Raising a lower bound a few operators at a time: the π electrons of cyclopropenone with its C3–C4 bond stretched to 2.10 Å

Cyclopropenone (C₃H₂O, SMILES O=C1C=C1, with its heavy atoms numbered from the left), with its C3–C4 bond stretched from 1.35 to 2.10 Å. Bond lengths in Å: O–C2 1.19; C2–C3, C2–C4 1.44. We keep 4 electrons in 4 localized RHF/6-31G orbitals, and freeze the other 24. Filled in the mean field: 1 = π(O–C2), 2 = π(C2–C3–C4). Empty: 3 = π*(C3–C4), 4 = p(O) − p(C2) + p(C3) + p(C4).

Let a_p and b_p remove an up and a down electron from orbital p, and E_pq = a_p†a_q + b_p†b_q. Then H = Σ h_pq E_pq + ½ Σ (pq|rs) (E_pq E_rs − δ_qr E_ps) is defined by these rounded integrals, with h_pq = h_qp and (pq|rs) = (qp|rs) = (rs|pq). Any others are set to zero. That can drop small repulsion integrals, apart from their mean field, which we add to h. With that and the rounding, this H is only a model of the active space. Energies are in millihartree.
h11 = −1623, h22 = −1382, h33 = −1088, h44 = −1161, h12 = −169, h14 = −63, h24 = 156
(11|11) = 624, (11|22) = 278, (11|33) = 231, (11|44) = 436, (22|22) = 384, (22|33) = 379, (22|44) = 379, (33|33) = 435, (33|44) = 331, (44|44) = 478
(12|12) = 18, (13|13) = 10, (14|14) = 111, (23|23) = 121, (24|24) = 76, (34|34) = 58
(11|12) = 40, (11|14) = 142, (11|24) = −70, (22|12) = 10, (22|14) = −58, (22|24) = −19, (33|12) = −19, (33|14) = −54, (33|24) = 44, (44|12) = 41, (44|14) = −10, (44|24) = −83
(12|14) = −4, (12|24) = −36, (13|23) = −34, (13|34) = −24, (14|24) = 9, (23|34) = 81

E₀ is the lowest energy of this finite-basis H for N↑ = 2 up and N↓ = 2 down electrons. Write u_p = a_p†a_p and d_p = b_p†b_p for the occupations. ⟨H⟩ is linear in the moments, the expectation values of normal-ordered products, which make up the reduced density matrices (RDMs). As H is real, we can take the state to be real, so that a product and its adjoint have the same moment. We also average every state over exchanging up and down, so that ⟨d1⟩ = ⟨u1⟩ and so on. Minimizing ⟨H⟩ over all values of the moments that meet a chosen set of necessary conditions is a semidefinite program, and gives a lower bound (the variational 2-RDM method, or bootstrap).

The N-representability conditions that we impose are:
- Sum rules: ⟨(N↑ − 2)X⟩ = ⟨(N↓ − 2)X⟩ = 0, where X is 1, a_p†a_q or b_p†b_q.
- Products of occupations have the moments of some probability distribution over determinants. Any other moment has the box bounds ±0.5.
- The square O†O has ⟨O†O⟩ ≥ 0 for every real combination O of the operators in a chosen basis, so that their moment matrix ⟨A†B⟩ is positive semidefinite. It has a block for each way of changing N↑ and N↓, up to exchanging them: a†a (with b†b and 1), a†b, aa, ba, a†a†, a†b†, a and a†. Complete blocks give the P (pair), Q (hole pair) and G (particle–hole) conditions.

This H is small enough to diagonalize, so we do that first. To make a trial state, we take the main kets of the exact lowest state, and optimize and round their amplitudes. This trial state, which we don't normalize, gives an upper bound. In its kets, pq creates the singlet pair a_p†b_q† + a_q†b_p†, and pp creates a_p†b_p†.
ψ = 100|11 22⟩ − 32|11 33⟩ − 16|12 33⟩ − 12|22 44⟩ + 6|11 24⟩ − 6|14 22⟩ − 4|11 44⟩ − 4|22 33⟩ + 4|33 44⟩ − 3|24 33⟩ + 2|14 33⟩
Its energy is U ≈ −3992.719, and its correlation energy, counted from its first ket, is 67. The orbitals hold 1.92, 1.77, 0.27 and 0.04 electrons. By the gap we mean U minus the lower bound, and by a gain or loss a rise or fall of the lower bound. We also solve with complete blocks beforehand, and use that bound and E₀ to judge our progress and decide when to stop.

We start with these operators in the basis:
Complete blocks: a†b, a†b†
The bound is then −4143.7.

At each step we look for single operators or small groups that would rule out the current minimizer, and shortlist them, mainly by cheap estimates that use ψ. We try each candidate by solving again, and keep the one that raises the bound most per operator. Those that we show or work through are picked afterwards: the winner, and a sample that favours large gains and violations. Choices are made before rounding, and ties or very near ties are broken arbitrarily. Gains, losses and computed bounds follow from the rounded gaps, so a very small gain or loss shows as zero. Moments, matrix entries, weights and other diagnostics are each rounded from unrounded values, so they can disagree in the last digits, or show as zero when small. Numbers are computed in floating point unless they are called proved. Proved bounds are rounded outwards, and the windows between them come from the printed numbers, as do percentages. By the minimizer we mean the optimal moments, taken near their analytic centre if they aren't unique.

The dual solution is a certificate: it writes ⟨H⟩ as the bound plus nonnegative terms, such as weighted squares. A term's slack is its value in ψ, so the slacks add up to the gap and show where the bound, or ψ, falls short. In a tight certificate, an operator's square can therefore have a large weight only if the operator nearly annihilates ψ. A certificate's split into squares isn't unique, so squares that we quote in different places can come from different splits. In tables, O combines the new operators, and perhaps some already in the basis, so that its square has a negative average at the minimizer.

Step 1. The gap is 151.0. We try 22 candidates, and show 6.
Slack in each block or other part of the certificate, leaving out any that rounds to zero: box bounds 103, determinants 3, a†b 28, a†b† 17.
Terms with most slack, taking at most one from each block: 116(0.5 + ⟨u3a2†a4⟩) has 58; 68(0.5 − ⟨u3a1†a2⟩) has 31.
The off-diagonal moments that lower the minimizer's energy most, relative to ψ, are ⟨u1a2†a4⟩ = 0.48 (0.05 in ψ; coefficient −264 in ⟨H⟩, counting every term with this moment), ⟨a1†a2⟩ = 0.21 (0.05 in ψ; coefficient −676 in ⟨H⟩) and ⟨u3a1†a4⟩ = 0.48 (0.00 in ψ; coefficient −120 in ⟨H⟩).
add | O | ⟨O†O⟩ | in ψ | gain
a1†a2, u3 | a1†a2 − 0.9 u3 | −0.42 | 0.061 | 15.4
a2†a4, u3 | a2†a4 + 0.7 u3 | −0.52 | 0.069 | 29.6
a3a1, a3a2, a4a3 | a3a2 − a4a3 − 0.8 a3a1 | −2.3 | 0.01 | 97.1
a1†a2†, a1†a4† | a1†a2† − a1†a4† | −1.0 | 0.02 | 50.8
a1†a2†, a1†a4†, a2†a4† | a1†a2† − a1†a4† − 0.8 a2†a4† | −2.3 | 0.01 | 97.1
a1†a3†, a2†a3†, a3†a4† | a2†a3† − 0.9 a1†a3† − 0.8 a3†a4† | −1.5 | 0.42 | 66.6
We keep a3a1, a3a2 and a4a3. To see why a3a2 and a3a1 go together, note that a3a2|12 33⟩ = a3a1|11 33⟩. These kets have amplitudes −16 and −32 in ψ, so they cancel in a3a2 − 0.5 a3a1. Its square averages to 0.0027 in ψ, against 0.024 for a3a2 alone. The new certificate has a3a1 in the square of a3a2 − 0.47 a4a3 − 0.45 a3a1, with weight 75, and its cross terms with a3a1 supply −32 of the coefficient −120 of ⟨u3a1†a4⟩ in ⟨H⟩.

If a square averages to −v at the minimizer, forcing it up to zero should raise the bound by about kv²/2, where k is its stiffness. A new operator often gains more than that, since it allows other squares too. One extra solve gives the stiffness of every square: 1/k = gᵀ(∇²Φ)⁻¹g, where g is the gradient of that average with respect to the independent moments, and Φ = −μ Σ log det is the interior-point solver's barrier, summed over the blocks and scalar inequalities, at the central path's point with μ = gap/200. These estimates can be a poor guide, so we leave them out at steps where box bounds account for much of the gap, and out of a step's table, or its set of worked examples, if that has an estimate far above the gap.

Step 2. The gap is 53.9. We try 22 candidates, and show 7.
Slack by part: determinants 1, a†b 33, aa 1, a†b† 19.
(a) The minimizer has ⟨d3a2†a4⟩ = −0.14 (0.00 in ψ; coefficient 176 in ⟨H⟩), ⟨a3†b4†b3a4⟩ = −0.15 (0.00 in ψ; coefficient 116 in ⟨H⟩), ⟨u2d3⟩ = 0.20, ⟨u3d4⟩ = 0.10, ⟨a2†b3†b2a3⟩ = −0.11 and ⟨a2†b3†b4a3⟩ = −0.03. For O = b4a3 + b3a4 + 0.7 b3a2 + 0.7 b2a3,
⟨O†O⟩ = 2⟨u3d4⟩ + 0.98⟨u2d3⟩ + 2⟨a3†b4†b3a4⟩ + 2.8⟨a2†b3†b4a3⟩ + 2.8⟨d3a2†a4⟩ + 0.98⟨a2†b3†b2a3⟩ = 0.20 + 0.20 − 0.30 − 0.08 − 0.39 − 0.11 = −0.48, against 0.020 in ψ.
Adding b3a2, b2a3, b4a3 and b3a4 would give the enlarged matrix the lowest eigenvalue −0.16, whose eigenvector's square has stiffness 1500, which suggests a gain of 19. They gain 21.0.
(b) The minimizer has ⟨a2†b2†b4a4⟩ = −0.120 (−0.03 in ψ; coefficient 152 in ⟨H⟩), ⟨u4d4⟩ = 0 (0.015 in ψ) and ⟨u2d2⟩ = 0.54 (0.86 in ψ). For O = b4a4 + 0.2 b2a2,
⟨O†O⟩ = ⟨u4d4⟩ + 0.04⟨u2d2⟩ + 0.4⟨a2†b2†b4a4⟩ = 0.000 + 0.022 − 0.048 = −0.026, against 0.035 in ψ.
Adding b2a2 and b4a4 would give eigenvalue −0.025 and stiffness 2600, so we expect 0.8. They gain 0.8.
Gains from other candidates: u1, a2†a4, b2†b4 and d3 → 3.0; a4a1 and a4a2 → 0.6; b4a2, b3a3, b1a4 and b2a4 → 14.6; b3a3 and b4a4 → 3.2; a1†a3†, a2†a3† and a3†a4† → 0.7.
We keep b3a2, b2a3, b4a3 and b3a4.

Step 3. The gap is 32.9. We try 18 candidates, and show 7.
Slack by part: determinants 1.2, a†b 16.4, aa 0.5, ba 2.7, a†b† 12.1.
(a) The minimizer has ⟨d3a1†a4⟩ = 0.064 (0.00 in ψ; coefficient −216 in ⟨H⟩), ⟨d3a2†a4⟩ = −0.057 (0.00 in ψ; coefficient 176 in ⟨H⟩), ⟨a2†b3†b4a3⟩ = −0.043 (0.00 in ψ; coefficient 324 in ⟨H⟩), ⟨u1d3⟩ = 0.20, ⟨u2d3⟩ = 0.123, ⟨u3d4⟩ = 0.065, ⟨d3a1†a2⟩ = 0.070, ⟨a1†b3†b2a3⟩ = 0.034 and ⟨a2†b3†b2a3⟩ = −0.020. For O = b3a4 + 0.7 b3a2 − 0.6 b3a1 + 0.5 b2a3,
⟨O†O⟩ = ⟨u3d4⟩ + 0.74⟨u2d3⟩ + 0.36⟨u1d3⟩ + 1.4⟨d3a2†a4⟩ − 1.2⟨d3a1†a4⟩ + ⟨a2†b3†b4a3⟩ − 0.84⟨d3a1†a2⟩ + 0.7⟨a2†b3†b2a3⟩ − 0.6⟨a1†b3†b2a3⟩ = 0.228 (diagonal) − 0.293 (cross terms) = −0.065, against 0.016 in ψ.
Adding b3a1 would give eigenvalue −0.042 and stiffness 5900, so we expect 5.2. It gains 8.0.
(b) The minimizer has ⟨u1d3⟩ = 0.200. For O = b4a3 + 0.7 b2a3 − 0.5 b1a3,
⟨O†O⟩ = ⟨u3d4⟩ + 0.49⟨u2d3⟩ + 0.25⟨u1d3⟩ + 1.4⟨d3a2†a4⟩ − ⟨d3a1†a4⟩ − 0.7⟨d3a1†a2⟩ = 0.0650 + 0.0603 + 0.0500 − 0.0798 − 0.0640 − 0.0490 = −0.0175, against 0.0044 in ψ.
Adding b1a3 would give eigenvalue −0.042 and stiffness 5900, so we expect 5.2. It gains 8.0.
Gains from other candidates: a1†a4, a2†a1 and a2†a4 → 0.1; a3†a4 and b3†b4 → 0.1; a4a1 and a4a2 → 0.6; b2a2, b3a3 and b4a4 → 4.2; a1†a3† and a2†a3† → 0.6.
We keep b3a1, which takes a pair from π(O–C2) and π*(C3–C4). Note that b3a2|12 33⟩ = b3a1|11 33⟩. These kets have amplitudes −16 and −32 in ψ, so they cancel in b3a2 − 0.5 b3a1. Its square averages to 0.0027 in ψ, against 0.024 for b3a2 alone. The new certificate has b3a1 in the square of b3a4 + 0.82 b3a2 + 0.77 b2a3 − 0.49 b3a1 + …, with weight 120, and its cross terms with b3a1 supply −117 of the coefficient −216 of ⟨d3a1†a4⟩ in ⟨H⟩.

Step 4. The gap is 24.88. We try 12 candidates, and show 7.
Terms with most slack: the square of a3†b4 − 0.19 a2†b3 + 0.15 a1†b3 − 0.11 a4†b3 + … with weight 426 has 8; the square of a1†b1† + 0.68 a2†b2† + 0.27 a4†b4† + 0.26 a3†b3† + … with weight 262 has 7.
The minimizer has ⟨u3⟩ = 0.22 (0.13 in ψ) and ⟨a1†a2⟩ = 0.10 (0.05 in ψ; coefficient −676 in ⟨H⟩). For A = a1†a3† and B = a2†a3†,
⟨A†A⟩ = 1 − ⟨u1⟩ − ⟨u3⟩ + ⟨u1u3⟩ = 0.009
⟨A†B⟩ = −⟨a1†a2⟩ + ⟨u3a1†a2⟩ = −0.0122, ⟨B†B⟩ = 1 − ⟨u2⟩ − ⟨u3⟩ + ⟨u2u3⟩ = 0.008
So O = A + B has ⟨O†O⟩ = −0.0074, against 0.013 in ψ.
Adding a1†a3† and a2†a3† would give eigenvalue −0.0037 and stiffness 3100, so we expect 0.02. They gain 0.02.
Other candidates:
add | lowest eigenvector of the enlarged matrix | eigenvalue −v | eigenvector's square in ψ | k | kv²/2 | gain
a2a1, a4a1, a4a2 | 0.8 a4a1 − 0.6 a4a2 − 0.09 a2a1 | −0.010 | 0.010 | 2700 | 0.14 | 0.08
b1a1, b2a2, b4a4 | b4a4 + 0.2 b1a1 + 0.1 b2a2 | −0.026 | 0.015 | 10000 | 3.4 | 3.23
b1a1, b4a4 | b4a4 + 0.2 b1a1 | −0.011 | 0.010 | 7300 | 0.44 | 0.45
b2a2, b3a3, b4a4 | 0.7 b4a4 + 0.6 b3a3 + 0.3 b2a2 | −0.042 | 0.031 | 3300 | 2.9 | 3.03
b1a3 | 0.5 b3a2 + 0.5 b2a3 + 0.4 b4a3 − 0.3 b1a3 + … | −0.020 | 0.0024 | 11000 | 2.2 | 3.37
a1†a3†, a2†a3†, a3†a4† | 0.8 a2†a3† + 0.6 a1†a3† − 0.09 a3†a4† | −0.010 | 0.010 | 2700 | 0.14 | 0.08
We keep b1a3, which takes a pair from π(O–C2) and π*(C3–C4). Note that b2a3|12 33⟩ = b1a3|11 33⟩. These kets have amplitudes −16 and −32 in ψ, so they cancel in b2a3 − 0.5 b1a3. Its square averages to 0.0027 in ψ, against 0.024 for b2a3 alone. The new certificate has b1a3 in the square of b3a2 + b2a3 + 0.92 b4a3 − 0.4 b1a3 + …, with weight 77, and its cross terms with b1a3 supply −62 of the coefficient −136 of ⟨a1†b3†b2a3⟩ in ⟨H⟩.

Step 5. The gap is 21.51. We try 10 candidates, and show 8.
Slack by part: determinants 1.7, a†b 11.9, aa 0.5, a†b† 7.4.
The minimizer has ⟨u2a1†a4⟩ = 0.01 (−0.04 in ψ; coefficient −88 in ⟨H⟩) and ⟨u2⟩ = 0.854 (0.885 in ψ). For A = a1†a4, B = u2, C = d2 and D = b2†b1,
⟨A†A⟩ = ⟨u4⟩ − ⟨u1u4⟩ = 0.050
⟨A†B⟩ = ⟨u2a1†a4⟩ = 0.014, ⟨B†B⟩ = ⟨u2⟩ = 0.854
⟨A†C⟩ = ⟨d2a1†a4⟩ = −0.046, ⟨B†C⟩ = ⟨u2d2⟩ = 0.814, ⟨C†C⟩ = ⟨u2⟩ = 0.854
⟨A†D⟩ = ⟨a1†b1†b4a2⟩ = 0.022, ⟨B†D⟩ = ⟨d2a1†a2⟩ = 0.041, ⟨C†D⟩ = ⟨a1†a2⟩ = 0.089, ⟨D†D⟩ = ⟨u1⟩ − ⟨u1u2⟩ = 0.106
So O = A − 0.8B + 0.8C − 0.5D has ⟨O†O⟩ = −0.029, against 0.036 in ψ.
Adding a1†a4, u2, b2†b1 and d2 would give eigenvalue −0.012 and stiffness 4800, so we expect 0.35. They gain 0.28.
Other candidates:
add | eigenvector | −v | in ψ | k | kv²/2 | gain
a1†a3, a2†a3, a4†a3, b4†b3 | 0.7 a1†a3 + 0.6 a2†a3 − 0.4 a4†a3 + 0.1 b4†b3 | −0.0037 | 0.035 | 3200 | 0.02 | 0.04
a2a1, a4a1, a4a2 | 0.8 a4a1 − 0.5 a4a2 − 0.09 a2a1 | −0.0067 | 0.0080 | 3100 | 0.07 | 0.05
b1a1, b2a2, b3a3, b4a4 | 0.8 b4a4 + 0.5 b3a3 + 0.2 b2a2 + 0.2 b1a1 | −0.064 | 0.018 | 4700 | 10 | 9.76
b1a1, b2a2, b4a4 | b4a4 + 0.2 b1a1 + 0.1 b2a2 | −0.022 | 0.014 | 10000 | 2.4 | 2.12
b1a1, b4a4 | b4a4 + 0.2 b1a1 | −0.0080 | 0.0093 | 7300 | 0.23 | 0.23
b2a2, b3a3, b4a4 | 0.7 b4a4 + 0.6 b3a3 + 0.3 b2a2 | −0.039 | 0.031 | 3800 | 2.9 | 2.92
a1†a3†, a2†a3†, a3†a4† | 0.8 a2†a3† + 0.5 a1†a3† − 0.09 a3†a4† | −0.0067 | 0.0080 | 3100 | 0.07 | 0.05
We keep b1a1, b2a2, b3a3 and b4a4. Note that b4a4|22 44⟩ = b1a1|11 22⟩. These kets have amplitudes −12 and 100 in ψ, so they cancel in b4a4 + 0.12 b1a1. Its square averages to 0.0015 in ψ, against 0.015 for b4a4 alone. The new certificate has b1a1 in the square of b4a4 + 0.38 b3a3 + 0.2 b2a2 + 0.18 b1a1, with weight 247, and its cross terms with b1a1 supply 90 of the coefficient 222 of ⟨a1†b1†b4a4⟩ in ⟨H⟩.

Step 6. The gap is 11.75. We try 16 candidates, and show 8.
Terms with most slack: the square of a3†b4 − 0.3 a2†b3 + 0.17 a1†b3 + 0.12 a4†b3 + … with weight 280 has 3.0; the square of b4a4 + 0.38 b3a3 + 0.2 b2a2 + 0.18 b1a1 with weight 247 has 2.4; the square of a1†b1† + 0.37 a1†b2† + 0.37 a2†b1† − 0.24 a2†b4† + … with weight 262 has 1.9.
(a) The minimizer has ⟨d1a1†a4⟩ = −0.075 (−0.056 in ψ; coefficient 568 in ⟨H⟩), ⟨a1†b1†b4a4⟩ = −0.142 (−0.112 in ψ; coefficient 222 in ⟨H⟩), ⟨u1d4⟩ = 0.001 (0.008 in ψ), ⟨u1d1⟩ = 0.82, ⟨u4d4⟩ = 0.033 and ⟨d4a1†a4⟩ = 0.002. For O = b4a1 + 0.6 b4a4 + 0.2 b1a1,
⟨O†O⟩ = ⟨u1d4⟩ + 0.36⟨u4d4⟩ + 0.04⟨u1d1⟩ + 1.2⟨d4a1†a4⟩ + 0.4⟨d1a1†a4⟩ + 0.24⟨a1†b1†b4a4⟩ = 0.0010 + 0.0119 + 0.0328 + 0.0024 − 0.0300 − 0.0341 = −0.0160, against 0.0094 in ψ.
Adding b4a1 would give eigenvalue −0.013 and stiffness 15000, so we expect 1.3. It gains 1.42.
(b) The minimizer has ⟨u4a1†a2⟩ = −0.0065 (0.003 in ψ; coefficient 128 in ⟨H⟩), ⟨u1a2†a4⟩ = 0.082 (0.048 in ψ; coefficient −264 in ⟨H⟩), ⟨u1u2⟩ = 0.78, ⟨u1u4⟩ = 0.0102, ⟨u2u4⟩ = 0.011 and ⟨u2a1†a4⟩ = 0.000. For O = a4a1 + 0.5 a4a2 − 0.1 a2a1,
⟨O†O⟩ = ⟨u1u4⟩ + 0.25⟨u2u4⟩ + 0.01⟨u1u2⟩ + ⟨u4a1†a2⟩ − 0.2⟨u1a2†a4⟩ + 0.1⟨u2a1†a4⟩ = 0.0102 + 0.0028 + 0.0078 − 0.0065 − 0.0164 + 0.0000 = −0.0021, against 0.0055 in ψ.
Adding a2a1, a4a1 and a4a2 would give eigenvalue −0.0017 and stiffness 9800, so we expect 0.01. They gain 0.02, though none of them helps alone.
Gains from other candidates: b2a1 → 0.53; b4a1, b4a2 and b1a4 → 3.93; b4a1 and b1a4 → 1.97; b4a1, b1a4 and b2a4 → 3.93; b1a4 → 1.42; a1†a3†, a2†a3† and a3†a4† → 0.02.
We keep b4a1. Note that b4a1|14 22⟩ = b1a1|11 22⟩. These kets have amplitudes −6 and 100 in ψ, so they cancel in b4a1 + 0.06 b1a1. Its square averages to 0.0044 in ψ, against 0.0077 for b4a1 alone. The new certificate has b4a1 in the square of b4a1 + 0.36 b4a4 − 0.27 b3a3 + 0.12 b1a1 + …, with weight 173, and its cross terms with b4a1 supply −92 of the coefficient −96 of ⟨a1†b4†b3a3⟩ in ⟨H⟩.

Step 7. The gap is 10.33. We try 20 candidates, and show 12.
(a) The minimizer has ⟨u3u4⟩ = 0.038 (0.00 in ψ), ⟨a3†b4†b3a4⟩ = 0.020 (0.000 in ψ; coefficient 116 in ⟨H⟩) and ⟨u4⟩ = 0.043. For O = a3†a4 − b3†b4,
⟨O†O⟩ = 2[⟨u4⟩ − ⟨u3u4⟩] − 2⟨a3†b4†b3a4⟩ = 0.010 − 0.040 = −0.030, against 0.039 in ψ.
Adding a3†a4 and b3†b4 would give eigenvalue −0.016 and stiffness 2800, so we expect 0.36. They gain 0.22.
(b) The minimizer has ⟨d4a2†a4⟩ = 0.0112 (−0.003 in ψ; coefficient −332 in ⟨H⟩), ⟨a2†b2†b4a4⟩ = −0.071 (−0.03 in ψ; coefficient 152 in ⟨H⟩), ⟨u1d1⟩ = 0.83, ⟨u2d2⟩ = 0.82, ⟨u2d4⟩ = 0.015, ⟨u4d4⟩ = 0.029, ⟨d2a2†a4⟩ = 0.043, ⟨a1†b1†b2a2⟩ = 0.01, ⟨a1†b1†b4a2⟩ = 0.027 and ⟨a1†b1†b4a4⟩ = −0.126. For O = b4a4 − 0.8 b2a4 + 0.2 b1a1 + 0.1 b2a2,
⟨O†O⟩ = ⟨u4d4⟩ + 0.64⟨u2d4⟩ + 0.04⟨u1d1⟩ + 0.01⟨u2d2⟩ − 1.6⟨d4a2†a4⟩ + 0.4⟨a1†b1†b4a4⟩ + 0.2⟨a2†b2†b4a4⟩ − 0.32⟨a1†b1†b4a2⟩ − 0.16⟨d2a2†a4⟩ + 0.04⟨a1†b1†b2a2⟩ = 0.0800 (diagonal) − 0.0976 (cross terms) = −0.0176, against 0.014 in ψ.
Adding b2a4 would give eigenvalue −0.013 and stiffness 22000, so we expect 1.9. It gains 2.08.
(c) The minimizer has ⟨u3u4⟩ = 0.04 (0.00 in ψ). For A = b3†b4 and B = b3†b2,
⟨A†A⟩ = ⟨u4⟩ − ⟨u3u4⟩ = 0.0045
⟨A†B⟩ = ⟨a2†a4⟩ − ⟨u3a2†a4⟩ = 0.094, ⟨B†B⟩ = ⟨u2⟩ − ⟨u2u3⟩ = 0.80
So O = A − 0.1B has ⟨O†O⟩ = −0.0063, against 0.018 in ψ.
Adding b3†b2 and b3†b4 would give eigenvalue −0.0066 and stiffness 4500, so we expect 0.10. They gain 0.07. The new minimizer satisfies this square mainly by moving ⟨u3u4⟩ from 0.0383 to 0.0326.
Gains from other candidates: a2a1 and a4a1 → 0.29; b2a1 → 0.39; b2a1 and b1a2 → 2.03; b1a2 → 1.19; b4a2 → 1.79; b4a2, b1a4 and b2a4 → 2.81; b4a2 and b2a4 → 2.59; b1a4 → 0.55; a2†a3† and a3†a4† → 0.29.
We keep b2a4. Since b2a4 takes an electron from the nearly empty orbital 4, it nearly annihilates ψ, and its square averages to only 0.019 there. The new certificate has b2a4 in the square of b4a4 + 0.44 b4a1 − 0.38 b2a4 + 0.19 b1a1 + …, with weight 307, and its cross terms with b2a4 supply −236 of the coefficient −332 of ⟨d4a2†a4⟩ in ⟨H⟩.

Step 8. The gap is 8.25. We try 13 candidates, and show 10.
Terms with most slack: the square of b4a4 − 0.35 b2a4 + 0.2 b4a1 + 0.17 b3a3 + … with weight 341 has 2.8; the square of a1†b1† − 0.96 a2†b2† + 0.91 a1†b2† + 0.91 a2†b1† + … with weight 41 has 1.0; the square of a3†b4 − 0.92 a2†b3 + 0.23 a3†b2 + 0.09 a4†b3 + … with weight 126 has 0.8.
(a) The minimizer has ⟨u3d3⟩ = 0.107 (0.134 in ψ), ⟨u1d2⟩ = 0.82, ⟨u2d2⟩ = 0.84, ⟨d2a1†a2⟩ = 0.026, ⟨a1†b2†b1a2⟩ = 0.02, ⟨a1†b2†b3a3⟩ = 0.129 and ⟨a2†b2†b3a3⟩ = −0.253. For O = b3a3 + 0.3 b2a2 − 0.2 b2a1 − 0.2 b1a2,
⟨O†O⟩ = ⟨u3d3⟩ + 0.09⟨u2d2⟩ + 0.08⟨u1d2⟩ + 0.6⟨a2†b2†b3a3⟩ − 0.8⟨a1†b2†b3a3⟩ − 0.24⟨d2a1†a2⟩ + 0.08⟨a1†b2†b1a2⟩ = 0.2482 (diagonal) − 0.2596 (cross terms) = −0.0114, against 0.010 in ψ.
Adding b2a1 and b1a2 would give eigenvalue −0.020 and stiffness 6600, so we expect 1.3. They gain 2.72, and separately they gain 0.75 and 1.12.
(b) The minimizer has ⟨u1a2†a4⟩ = 0.080 (0.048 in ψ; coefficient −264 in ⟨H⟩), ⟨u4a1†a2⟩ = −0.0034 (0.003 in ψ; coefficient 128 in ⟨H⟩), ⟨u1u2⟩ = 0.81, ⟨u1u4⟩ = 0.0057, ⟨u2u4⟩ = 0.003 and ⟨u2a1†a4⟩ = 0.007. For O = a4a1 + 0.4 a4a2 − 0.1 a2a1,
⟨O†O⟩ = ⟨u1u4⟩ + 0.16⟨u2u4⟩ + 0.01⟨u1u2⟩ + 0.8⟨u4a1†a2⟩ − 0.2⟨u1a2†a4⟩ + 0.08⟨u2a1†a4⟩ = 0.0057 + 0.0005 + 0.0081 − 0.0027 − 0.0160 + 0.0006 = −0.0038, against 0.0044 in ψ.
Adding a2a1, a4a1 and a4a2 would give eigenvalue −0.0032 and stiffness 13000, so we expect 0.07. They gain 0.08, though none of them helps alone.
Gains from other candidates: a1†a4, u2 and d2 → 0.01; u2, b1†b4 and d2 → 0.01; a2a1 and a4a1 → 0.03; b1a2 → 1.12; b4a2 → 0.51; b1a4 → 0.43; a1†a3†, a2†a3† and a3†a4† → 0.08; a2†a3† and a3†a4† → 0.03.
We keep b2a1 and b1a2. The new certificate has b2a1 in the square of b3a3 + 0.68 b2a4 + 0.52 b4a4 − 0.13 b2a1 + …, with weight 164, and its cross terms with b2a1 supply −41 of the coefficient −136 of ⟨a1†b2†b3a3⟩ in ⟨H⟩.

Step 9. The gap is 5.53. We try 13 candidates, and show 8.
Terms with most slack: the square of b4a4 − 0.64 b2a4 + 0.37 b4a1 − 0.35 b3a3 + … with weight 290 has 1.7; the square of a1†b1† + 0.52 a1†b2† + 0.52 a2†b1† − 0.4 a2†b4† + … with weight 118 has 0.8.
(a) The minimizer has ⟨d4a1†a2⟩ = −0.00406 (−0.001 in ψ; coefficient 164 in ⟨H⟩), ⟨u1d4⟩ = 0.00669 (0.0077 in ψ), ⟨d1a1†a4⟩ = −0.0603 (−0.056 in ψ; coefficient 568 in ⟨H⟩), ⟨u1d1⟩ = 0.895, ⟨u1d2⟩ = 0.85, ⟨u2d4⟩ = 0.0135, ⟨d1a1†a2⟩ = 0.055, ⟨d1a2†a4⟩ = 0.0421, ⟨a1†b1†b4a2⟩ = 0.022 and ⟨a1†b2†b4a2⟩ = 0.008. For O = b4a1 + 0.2 b4a2 + 0.07 b1a1 − 0.06 b2a1,
⟨O†O⟩ = ⟨u1d4⟩ + 0.04⟨u2d4⟩ + 0.0049⟨u1d1⟩ + 0.0036⟨u1d2⟩ + 0.4⟨d4a1†a2⟩ + 0.14⟨d1a1†a4⟩ − 0.12⟨d1a2†a4⟩ + 0.028⟨a1†b1†b4a2⟩ − 0.024⟨a1†b2†b4a2⟩ − 0.0084⟨d1a1†a2⟩ = 0.01468 (diagonal) − 0.01516 (cross terms) = −0.00048, against 0.0026 in ψ.
Adding b4a2 would give eigenvalue −0.0041 and stiffness 64000, so we expect 0.54. It gains 0.60.
(b) The minimizer has ⟨u3⟩ = 0.157 (0.134 in ψ) and ⟨u3a1†a2⟩ = 0.061 (0.048 in ψ; coefficient 60 in ⟨H⟩). For A = a2†a3†, B = a1†a3† and C = a3†a4†,
⟨A†A⟩ = 1 − ⟨u2⟩ − ⟨u3⟩ + ⟨u2u3⟩ = 0.0012
⟨A†B⟩ = −⟨a1†a2⟩ + ⟨u3a1†a2⟩ = 0.004, ⟨B†B⟩ = 1 − ⟨u1⟩ − ⟨u3⟩ + ⟨u1u3⟩ = 0.008
⟨A†C⟩ = ⟨a2†a4⟩ − ⟨u3a2†a4⟩ = 0.067, ⟨B†C⟩ = ⟨a1†a4⟩ − ⟨u3a1†a4⟩ = 0.00, ⟨C†C⟩ = 1 − ⟨u3⟩ − ⟨u4⟩ + ⟨u3u4⟩ = 0.83
So O = A − 0.3B − 0.1C has ⟨O†O⟩ = −0.0056, against 0.0037 in ψ.
Adding a1†a3†, a2†a3† and a3†a4† would give eigenvalue −0.0053 and stiffness 33000, so we expect 0.46. They gain 0.40.
Gains from other candidates: a2†a3, a4†a3 and b3†b4 → 0.01; u3, b1†b4 and d3 → 0.11; a2a1 and a4a1 → 0.20; a2a1, a4a1 and a4a2 → 0.40; a4a1 and a4a2 → 0.01; b1a4 → 0.07.
We keep b4a2. Since b4a2 takes an electron from the nearly empty orbital 4, it nearly annihilates ψ, and its square averages to only 0.019 there. The new certificate has b4a2 in the square of b3a3 − 0.83 b4a4 + 0.75 b4a2 + 0.69 b2a4 + …, with weight 95, and its cross terms with b4a2 supply 143 of the coefficient 324 of ⟨a2†b4†b3a3⟩ in ⟨H⟩.

Step 10. The gap is 4.93. We try 14 candidates, and show 4.
Gains from some candidates: u3, b1†b4 and d3 → 0.09; a2a1 and a4a1 → 0.19; b1a4 → 0.02; a2†a3† and a3†a4† → 0.19.
A larger group can help where its members can't. So when progress is slow, we may also add many of a block's operators at once, and repeatedly drop those that the certificate needs least. Of the groups along the way that are small enough for one step (never over 14) and keep over 15% of the gain that the pruning starts with, we take the one that gains most per operator. Blocks that are hardly violated or lack fewer than four operators are left out. A dash means that the operators added gain too little to be worth pruning, or that pruning left no such group.
block | lowest eigenvalue if complete | missing operators | gain from all | group left by pruning | its gain | per operator
a†a | −0.054 | 33 | 1.66 | a2†a1, u2, a2†a4, d1, b2†b1, d2, b2†b4, d3, b4†b2 | 0.97 | 0.11
a†a† | −0.0049 | 6 | 0.32 | a1†a3†, a2†a3†, a3†a4† | 0.32 | 0.11
We keep a2†a1, u2, a2†a4, d1, b2†b1, d2, b2†b4, d3 and b4†b2.

Step 11. The gap is 3.96. We try 17 candidates, and show 7.
Slack by part: a†a 0.31, a†b 0.68, ba 1.88, a†b† 1.09.
add | eigenvector | −v | in ψ | k | kv²/2 | gain
u1 | 0.6 a2†a4 + 0.5 d2 + 0.3 d3 − 0.3 u1 + … | −0.00036 | 0.0029 | 97000 | 0.01 | 0.00
a1†a4, a4†a2, b4†b1 | 0.8 a1†a4 − 0.4 u2 − 0.3 b2†b4 + 0.2 d1 + … | −0.0051 | 0.0017 | 4000 | 0.05 | 0.10
a1†a4, b4†b1 | 0.9 a1†a4 − 0.3 u2 + 0.2 d2 + 0.2 a2†a4 + … | −0.0040 | 0.0019 | 5000 | 0.04 | 0.04
u3 | 0.7 a2†a4 + 0.4 d2 − 0.4 b2†b1 + 0.2 u3 + … | −0.00086 | 0.0029 | 32000 | 0.01 | 0.02
a4†a1, b1†b4 | 0.8 b1†b4 − 0.4 d2 − 0.3 a2†a1 − 0.3 a2†a4 + … | −0.0035 | 0.0019 | 7800 | 0.05 | 0.06
u4 | 0.5 d2 + 0.5 a2†a4 − 0.4 b2†b1 − 0.2 u4 + … | −0.00071 | 0.0018 | 430000 | 0.11 | 0.07
b1a4 | 0.7 b4a1 + 0.7 b1a4 + 0.1 b4a2 + 0.1 b2a4 + … | −0.00019 | 0.0026 | 140000 | <0.01 | 0.00
We keep u4. The new certificate has u4 in the square of d2 + 0.96 a2†a4 − 0.77 b2†b1 − 0.31 u4 + …, with weight 37.

With 28 operators added, the bound is −3996.61 and the gap is 3.89. We stop here, because little is left to gain in this way.

To judge what completing one block would gain, we can add up kv²/2 over the negative eigenvectors that it would have at the last minimizer:
block | lowest eigenvalue | Σ kv²/2 | gain
a†a | −0.0063 | 0.23 | 0.62
aa | 0 | 0 | 0.00
ba | −0.00016 | <0.01 | 0.01
a†a† | 0 | 0 | 0.00
Completing every block, which gives all of P, Q and G, would leave a gap of 3.26. Adding the T1 and T2 conditions as well, ⟨O†O + OO†⟩ ≥ 0 for every cubic O, would leave 0.467.

The sum-of-squares certificate for the conditions that we chose, rounded to rational numbers and verified in exact arithmetic, proves E₀ ≥ −3996.61. These are some of its main squares:
weight | operator | slack
434 | b4a4 + 0.27 b4a1 − 0.17 b2a4 + 0.15 b1a1 + … | 1.10
419 | a1†b1† + 0.38 a1†b4† + 0.38 a4†b1† + 0.11 a1†b2† + … | 0.17
190 | b3a3 + 0.49 b2a4 + 0.41 b4a2 − 0.3 b4a1 + … | 0.20
176 | a2†b2† + 0.35 a3†b3† − 0.22 a1†b4† − 0.22 a4†b1† + … | 0.31
57 | a1†b4† + 0.85 a4†b1† + 0.66 a2†b4† − 0.59 a1†b2† + … | 0.30
37 | d2 + 0.96 a2†a4 − 0.77 b2†b1 − 0.61 u2 + … | 0.25

With the trial state, we have proved −3996.61 ≤ E₀ ≤ −3992.71, a window of 3.90, or 5.8% of ψ's correlation energy. Our earlier diagonalization gave E₀ ≈ −3993.19, so the lower bound is off by 3.42 and the upper by 0.48.